Exactly solvable pieces for the mixed-spin (1/2, 3/2) Heisenberg model on a 1/8-depleted simple cubic lattice, J = (1, 1/2, 1, 1)

Spins 1/2 (A and B sites) and 3/2 (C and D sites) sit on an infinite simple cubic lattice with 1/8 of its sites removed. Its 3D cell has seven sites (A1, A2, B, C1, C2, D1, D2), and C1(0,0,1) is C1 shifted by (0,0,1) cells. Each cell's 18 bonds form four symmetry classes:
class 1, J₁ = 1: A1–C1, A1–C1(0,0,1), A1–C2, A1–C2(0,1,0), A2–C1, A2–C1(0,−1,0), A2–C2, A2–C2(0,0,−1) (making sheets)
class 2, J₂ = 1/2: B–D1, B–D1(0,0,−1), B–D2, B–D2(0,1,0) (making sheets)
class 3, J₃ = 1: A1–D1, A1–D2(−1,1,0), A2–D1(−1,0,−1), A2–D2 (making chains)
class 4, J₄ = 1: B–C1, B–C2(1,0,0) (making three-site paths)
H = Σ J Sᵢ·Sⱼ counts each bond once, with ħ = 1. Bound the ground-state energy per site, e.

Decimal bounds are rounded outwards (lower ones down, upper ones up). Gaps and percentages come from the printed numbers.

Let cₖ be the mean of ⟨S·S⟩ over class k. The classes have 8/7, 4/7, 4/7 and 2/7 bonds per site, so e = (8/7)c₁ + (2/7)c₂ + (4/7)c₃ + (2/7)c₄. An operator inequality on a small piece, averaged over its symmetry copies, constrains c₁, c₂, c₃ and c₄ in any state. Minimizing e under such constraints gives a lower bound. A piece's sites are numbered as listed, and a sum of spins shares its letter with its quantum number.

Single bonds allow −5/4 ≤ c₁, c₂, c₃, c₄ ≤ 3/4 for spins 1/2 and 3/2, so e ≥ −20/7, with the optimum c = (−5/4, −5/4, −5/4, −5/4).

Stars.
(a) On the four-arm star {B, C1, D1, D2, C2(1,0,0)}, K = S₂+S₃+S₄+S₅ and T = S₁+K give S₁·K = (1/2)T(T+1) − (1/2)K(K+1) − 3/8, with minimum −7/2 at (K, T) = (6, 11/2) (next −3 at (5, 9/2), then −5/2 at (4, 7/2)). Its bonds 1–3, 1–4 (class 2) and 1–2, 1–5 (class 4) give 2c₂ + 2c₄ ≥ −7/2, which the last optimum's −5 violates.
(b) On the six-arm star {A1, C1, C2, D1, C1(0,0,1), C2(0,1,0), D2(−1,1,0)}, K = S₂+…+S₇ and T = S₁+K give S₁·K = (1/2)T(T+1) − (1/2)K(K+1) − 3/8, with minimum −5 at (K, T) = (9, 17/2) (next −9/2 at (8, 15/2), then −4 at (7, 13/2)). Its bonds 1–2, 1–3, 1–5, 1–6 (class 1) and 1–4, 1–7 (class 3) give 4c₁ + 2c₃ ≥ −5, which the last optimum's −15/2 violates.
By (a) and (b), e = (1/7)(2c₂ + 2c₄) + (2/7)(4c₁ + 2c₃) ≥ −1/2 − 10/7 = −27/14, now at c = (−3/4, −3/4, −1, −1).

Complete multipartite pieces.
(c) On the square {A1, A2, C1, C2} (opposite corners first), K = S₁+S₂, L = S₃+S₄ and T = K+L give K·L = (1/2)T(T+1) − (1/2)L(L+1) − (1/2)K(K+1), with minimum −4 at (K, L, T) = (1, 3, 2) (next −3 at (1, 2, 1)). Its four bonds of class 1 give 4c₁ ≥ −4, which the last optimum's −3 satisfies.
They gain nothing, as c = (−3/4, −3/4, −1, −1) still satisfies both inequalities kept for these pieces. The other is c₁ + c₂ + c₃ + c₄ ≥ −4, from equal weights on the square {A1, B, C1, D1} (opposite corners first).

Trial states give upper bounds.
Put C1, C2, D1 and D2 down and A1, A2 and B up in every cell. Then 8 of 8, 4 of 4, 4 of 4 and 2 of 2 bonds are antiparallel, so c = (−3/4, −3/4, −3/4, −3/4) and e ≤ −12/7 < −1.7142.
On each antiparallel bond, with i up and j down, now apply exp(−2iθ SˣᵢSʸⱼ), and write s = sin θ, u = cos θ. These gates commute, and a partner of spin S shortens a site's mean spin by u^(2S). Summing 2S over a site's partners gives m = 18 (A1, A2, B), 5 (C1, C2) and 4 (D1, D2). With g = uᵐ⁻¹, a gated bond's ⟨S·S⟩ is multiplied by gᵢgⱼ + s(gᵢ + gⱼ):
  c₁ = −(3/4)u²¹ − (3/4)su⁴ − (3/4)su¹⁷
  c₂ = −(3/4)u²⁰ − (3/4)su³ − (3/4)su¹⁷
  c₃ = −(3/4)u²⁰ − (3/4)su³ − (3/4)su¹⁷
  c₄ = −(3/4)u²¹ − (3/4)su⁴ − (3/4)su¹⁷
At s = 0.09, c ≈ (−0.8180, −0.8211, −0.8211, −0.8180) and e ≤ −1.8723.

Each row keeps the pieces above it, except in the last column. Gaps run from the exact fractions above to the −1.8723 of the gated state, relative to its magnitude.
pieces added | inequalities kept for these pieces (the strongest for each left side) | e ≥ | gap | e ≥ from these and single bonds
single bonds | 8 | −2.8572 | 53% | −2.8572
stars | 19 | −1.9286 | 3.0% | −1.9286
complete multipartite pieces | 2 | −1.9286 | 3.0% | −2.3572
The last column also rests on:
  for complete multipartite pieces, e = (2/7)c₃ + (3/14)(4c₁) + (2/7)(c₁ + c₂ + c₃ + c₄) ≥ −5/14 − 6/7 − 8/7 = −33/14
Of the inequalities kept in all rows together, 17 aren't printed above, as no bound in the table needs them.

So −1.9286 ≤ e ≤ −1.8723. The gated state leaves slack 0.2218 in (a) and 0.0858 in (b). Multiplied by 1/7 and 2/7, that is 56% and 44% of the gap of 0.0563. With e ≤ −1.8723, single bonds and the lettered inequalities force −1.000 ≤ c₁ ≤ −0.575; c₂ ≤ −0.303; c₃ ≤ −0.401; c₄ ≤ −0.303.

Varying J₂ alone also uses:
  2c₄ ≥ −2, from equal weights on the two-arm star {B, C1, C2(1,0,0)}
  4c₂ ≥ −7/2, from equal weights on the four-arm star {B, D1, D2, D1(0,0,−1), D2(0,1,0)}
  4c₂ + 2c₄ ≥ −5, from equal weights on the six-arm star {B, C1, D1, D2, C2(1,0,0), D1(0,0,−1), D2(0,1,0)}
The bound is then a broken line:
J₂ | optimal c | e ≥
0 to 1 | (−3/4, −3/4, −1, −1) | −12/7 − (3/7)J₂
1 to 2 | (−3/4, −7/8, −1, −3/4) | −23/14 − (1/2)J₂